Temple's bound for He₂H₂⁵⁺ as a rectangle

Nuclei 1,2 (charge 1) are at height z = 1.5, 0.75 from the z axis, at azimuths 0° and 180°; nuclei 3,4 (charge 2) are at height z = −1.5, 0.75 from the z axis, at azimuths 0° and 180°. They are held fixed. An electron in ℝ³, at distances r₁, …, r₄ from them, has H = −½Δ − 1/r₁ − 1/r₂ − 2/r₃ − 2/r₄ in atomic units. We enclose its ground energy E from a trial function's mean ⟨H⟩ and variance σ².

Bounds are rounded outwards (lower ones down, upper ones up), and gaps come from the printed numbers. Each basis's ⟨H⟩ and Eckart's numerator are rounded up, and ρ and Eckart's denominator down.

The point group C₂v makes the sites within {1,2} and {3,4} equivalent. The distances, which the sums use unrounded, are
site | to 1 | to 2 | to 3 | to 4 | others' charge/distance, summed | ⟨H⟩ in its 1s orbital
1 | 0 | 1.5 | 3 | 3.35 | 1.93 | −2.34
3 | 3 | 3.35 | 0 | 1.5 | 1.96 | −3.95

The ground state has no node, so the group leaves it unchanged, and all trial functions below are invariant too. If ρ is at most the next level of that symmetry, then ⟨(H−E)(H−ρ)⟩ ≥ 0, so E ≥ ⟨H⟩ − σ²/(ρ − ⟨H⟩) once ⟨H⟩ < ρ. Birman–Schwinger with N Sturmian shells on each of the 4 sites and a bounded tail certifies these floors under the first three such levels:
N | lowest | second | third | time
2 | −5.77 | −3.77 | −3.06 | 30 ms
4 | −4.64 | −2.75 | −2.26 | 30 ms
6 | −4.40 | −2.66 | −2.13 | 50 ms
8 | −4.34 | −2.65 | −2.11 | 0.1 s
12 | −4.31 | −2.64 | −2.10 | 1.0 s
15 | −4.296 | −2.636 | −2.094 | 4.2 s
So take ρ = −2.64.

As a first trial function u, add up
2e^(−0.4rᵢ²) + 10e^(−2rᵢ²) + 7e^(−12rᵢ²) for i = 3,4.
With T = −½Δ and V = T − H, normalized u has ⟨T⟩ = 1.76, ⟨V⟩ = 5.95, ‖Tu‖² = 12.65, 2⟨Tu,Vu⟩ = 40.53 and ⟨V²⟩ = 49.24. So ⟨H⟩ is in [−4.20, −4.19] and σ² = ‖Hu‖² − ⟨H⟩² ≈ 12.65 − 40.53 + 49.24 − 17.57, from unrounded integrals, is at most 3.79, which gives E ≥ −4.20 − 3.79/1.55 ≥ −6.65.

Now give each site Gaussians with exponents 0.1×2.5ʲ, j = 0–31 for s, 1–10 for p, 1–6 for d and 2–4 for f, and keep their combinations of that symmetry; the interval integrals take 6.4 s. Temple uses the Ritz vector, and Lehmann's bound is Temple's maximized over the basis, which grows in j or in angular momentum, whichever gives the smaller σ². The split is the percentage of σ² within 0.06 of a site, from 0.06 to 0.6, and beyond 0.6 (uncertified).
basis | size | ⟨H⟩ | σ² ≤ | split | Temple | Lehmann | its gap/(−E)
s, j≤3 | 8 | −4.061 | 4.48 | 38/52/10 | −7.22 | −6.17 | 49%
s, j≤6 | 14 | −4.229 | 3.08 | 83/13/4 | −6.17 | −5.51 | 30%
s, j≤10 | 22 | −4.234 | 0.759 | 76/8/16 | −4.72 | −4.66 | 9.9%
s, j≤15 | 32 | −4.234 | 0.242 | 25/26/49 | −4.39 | −4.38 | 3.4%
sp, j≤15 | 72 | −4.2841 | 0.0735 | 79/6/15 | −4.329 | −4.327 | 1.0%
sp, j≤20 | 82 | −4.2841 | 0.0224 | 29/21/50 | −4.298 | −4.297 | 0.30%
spd, j≤20 | 118 | −4.28575 | 0.00713 | 83/6/11 | −4.2901 | −4.2899 | 0.097%
spd, j≤25 | 128 | −4.285757 | 0.00180 | 34/23/43 | −4.28686 | −4.28673 | 0.023%
spdf, j≤25 | 152 | −4.285812 | 0.000829 | 73/11/16 | −4.28632 | −4.28628 | 0.011%
spdf, j≤31 | 164 | −4.285812 | 0.000275 | 17/35/48 | −4.28598 | −4.28594 | 0.0030%
In the last row Temple's bound is 0.000275/1.65 ≈ 0.00017 under ⟨H⟩, and beats the Sturmian floor −4.296.

Raising the top exponent from 24 to 954 divides σ² by 4.1 and lifts Temple's bound by 1.5, while the unrounded ⟨H⟩ moves by 0.005. A missing cusp costs variance in proportion to (charge × ψ)² at the site. The best ψ has |ψ| = 0.0068 at {1,2} and |ψ| = 1.1 at {3,4}, which, counting every site, predicts shares of <1% and 100%; within 0.06 of the sites, the row spd, j≤20 has <1% and 100%. In the row s, j≤3, Lehmann's vector cuts Temple's error, measured from −4.285812, 1.6-fold although only 73% of it is the wanted state; 10% is the last row's second Ritz state, at −2.63.

Leaving out some of the 164 functions moves the two unrounded bounds as follows:
left out | ⟨H⟩ rises by | Lehmann falls by
j>10 | 2.2×10⁻⁵ | 0.22
exponents up to 0.25 | 0.00015 | 0.00017
p | 0.033 | 0.045
d | 0.0014 | 0.0065
f | 5.5×10⁻⁵ | 0.00046
those on {1,2} | 5.5×10⁻⁵ | 4.0×10⁻⁵
those on {3,4} | 1.3 | 1.2

With ρ = −3.77 from N = 2, Temple's last gap would be 0.00053 in place of 0.00017. Ignoring symmetry, ρ couldn't exceed the first excited level, about −3.434 (uncertified), which would widen the gap at least 1.9-fold. Lehmann's method with two levels under ρ = −2.1 gives E ≥ −4.28591. Its floor for the second level of this symmetry, with the second Ritz value, puts that level in [−2.63405, −2.63331], which is [1.65176, 1.65260] above E. By Eckart's inequality, at most (⟨H⟩ − E)/(ρ − E) ≤ 9.8×10⁻⁵/1.64 ≤ 6.0×10⁻⁵ of the last Ritz vector's squared norm lies outside the true state. Altogether −4.28591 ≤ E ≤ −4.285812.